A donor in a prolate valley

The masses along x, y and z are 1, 1 and 5. In effective atomic units H = ½p_x² + ½p_y² + 0.1p_z² − 1/r. Enclose E, the lowest level with L_z = m = 2 and odd parity under z → −z, in the 3D continuum.

Bounds are rounded outwards (lower ones down, upper ones up). Gaps and percentages come from the printed numbers.

Lowering every inverse mass to 0.2 leaves a Coulomb level with n = 4, so E ≥ −1/(2·0.2·4²) ≥ −0.15625. The kinetic energy contains 0.1(p_x² + p_y² + p_z²) and 0.4(p_x² + p_y²). Each can take part of the charge, as a Coulomb problem in 3 and 2 dimensions with n ≥ 4 and 5/2. Shares in the ratio 3.2 : 5 give E ≥ −1/16.4 ≥ −0.06098. From above, the trial function r³ e^(−λr) with nℓ = 4f has ⟨H⟩ = (11/30)λ² − 0.25λ, and λ = 0.34 gives E ≤ −0.04261.

To prove E ≥ ε, show that H − ε has no negative eigenvalue. For a share t of the kinetic energy, write H − ε = [t(p² + λ²)/2 − 1/r] + W. The bracket is diagonal in the Sturmians, which are Coulomb functions with the common exponent λ and ⟨1/r⟩ = 1. Its entries are tλn − 1, with n = radial nodes + ℓ + 1, so only the first few are negative. W is a sum of squares ‖Xψ‖². Projecting each Xψ on a few Sturmians can only lower it, and leaves a finite matrix (Bazley–Fox).

Take t = 0.2, λ = 0.72 and ε = −0.05185, so that W = 0.4(p_x² + p_y²) + 0.00001. Drop the last term, which is positive. Let c₁ to c₉ be ψ's coefficients on (nℓ) = 4f, 5f, 6f, 6h, 7f, 7h, 8f, 8h, 8k. The bracket is nonnegative on all others, and on these it gives
  −0.424c₁² − 0.28c₂² − 0.136c₃² − 0.136c₄² + 0.008c₅² + 0.008c₆² + 0.152c₇² + 0.152c₈² + 0.152c₉².
Projected on n ≤ 7, the term in p_x² + p_y² adds
  0.7660(c₁ + 0.3453c₂ − (3/128)c₃ + (21√5/128)c₄ − 0.04992c₅ + 0.1236c₆ − 0.02365c₇ + 0.04500c₈)²
  + 0.8438(c₂ + (22√2/75)c₃ − 0.01687c₄ − 0.1446c₅ + 0.3578c₆ − 0.06851c₇ + 0.1303c₈)²
  + 0.8448(c₃ − (√5/55)c₄ + (√30/20)c₅ − (√15/220)c₆ − (√330/110)c₇ + 0.3142c₈)²
  + 0.8303(c₄ + (7√3/111)c₆ − 0.07038c₈ + 0.5095c₉)²
  + 0.5280(c₅ − (√2/22)c₆ + (2√11/11)c₇ − (√13/22)c₈)²
  + 0.3566(c₆ + (√26/13)c₈ − 0.1296c₉)²
  + 0.2880(c₇)²
  + 0.2880(c₈)²
  + 0.2880(c₉)².
The sum has the diagonal 0.342, 0.655, 0.854, 0.799, 0.619, 0.497, 0.659, 0.612, 0.662. Eliminating c₉ down to c₁ gives the pivots 0.662, 0.609, 0.642, 0.444, 0.480, 0.490, 0.545, 0.259, 0.028. With no negative pivots, E ≥ −0.05185.

Now every square is projected on n ≤ N + 1 and ℓ ≤ max ℓ + 1. The upper bound is Rayleigh–Ritz's on n ≤ N, with its own λ, and both are checked in interval arithmetic.
N | max ℓ | functions | λ | t | lower | upper | gap/binding | seconds, given λ
4 | 3 | 1 | 0.75 | 0.2 | −0.062 | −0.0425 | 0.41 | 0.05
5 | 4 | 2 | 0.65 | 0.2 | −0.0561 | −0.0426 | 0.28 | 0.05
6 | 5 | 4 | 0.65 | 0.2 | −0.0507 | −0.0467 | 0.084 | 0.05
8 | 7 | 9 | 0.65 | 0.2 | −0.04814 | −0.04765 | 0.010 | 0.06
10 | 9 | 16 | 0.65 | 0.2 | −0.047873 | −0.047804 | 0.0014 | 0.08
13 | 12 | 30 | 0.65 | 0.19 | −0.0478476 | −0.0478402 | 1.5e-4 | 0.08
17 | 13 | 54 | 0.65 | 0.2 | −0.04784525 | −0.04784451 | 1.5e-5 | 0.06
23 | 15 | 98 | 0.65 | 0.19 | −0.047845009 | −0.047844920 | 1.9e-6 | 0.08
31 | 18 | 168 | 0.65 | 0.19 | −0.0478449786 | −0.0478449691 | 2.0e-7 | 0.1
The binding energy obeys 0.0478449691 ≤ −E ≤ 0.0478449786, and relative gaps use its lower end. The earlier lower bounds fall short of the best upper one by 227% (heaviest mass), 27% (split charge) and 8.4% (the worked projection).

At N = 17 and ε = −0.04784525, W = 0.4(p_x² + p_y²) + 0.00559525. Without the term in p_x² + p_y², the bound is −0.16.

Keeping only the lowest angular momenta, at N = 17 and the same λ, with t searched afresh:
max ℓ | its weight in ψ at N = 31 (uncertified) | lower | upper
3 | 0.8144 | −0.086 | −0.0426
5 | 0.1601 | −0.0497 | −0.0467
7 | 0.0224 | −0.04802 | −0.04766
9 | 0.0027 | −0.047864 | −0.047818
11 | 3.2e-4 | −0.0478472 | −0.0478414

The best Ritz function's moments (uncertified), with the first trial's in brackets, are ⟨1/r⟩ ≈ 0.0957 (0.0850), ⟨x² + y²⟩ ≈ 132 (130), ⟨z²⟩ ≈ 24.9 (64.9), ⟨p_x² + p_y²⟩ ≈ 0.0763 (0.0771) and ⟨p_z²⟩ ≈ 0.0968 (0.0385).

Varying the mass along z:
mass along z | binding at least | at most
1.5 | 0.035506 | 0.035507
3.5 | 0.044312 | 0.044313
5 | 0.047844 | 0.047845
7 | 0.051023 | 0.051024

The sector's lowest level of H + gp_z² is concave in g, and its slope is the mean ⟨p_z²⟩. So the chords between lower bounds at ±g and E ≤ −0.0478449691 enclose that mean.
g | lower at g | lower at −g | mean ≥ | ≤
0.03 | −0.0452610390 | −0.0512087100 | 0.086 | 0.113
0.003 | −0.0475581579 | −0.0481393201 | 0.0956 | 0.0982
0.0003 | −0.0478159645 | −0.0478740678 | 0.09668 | 0.09700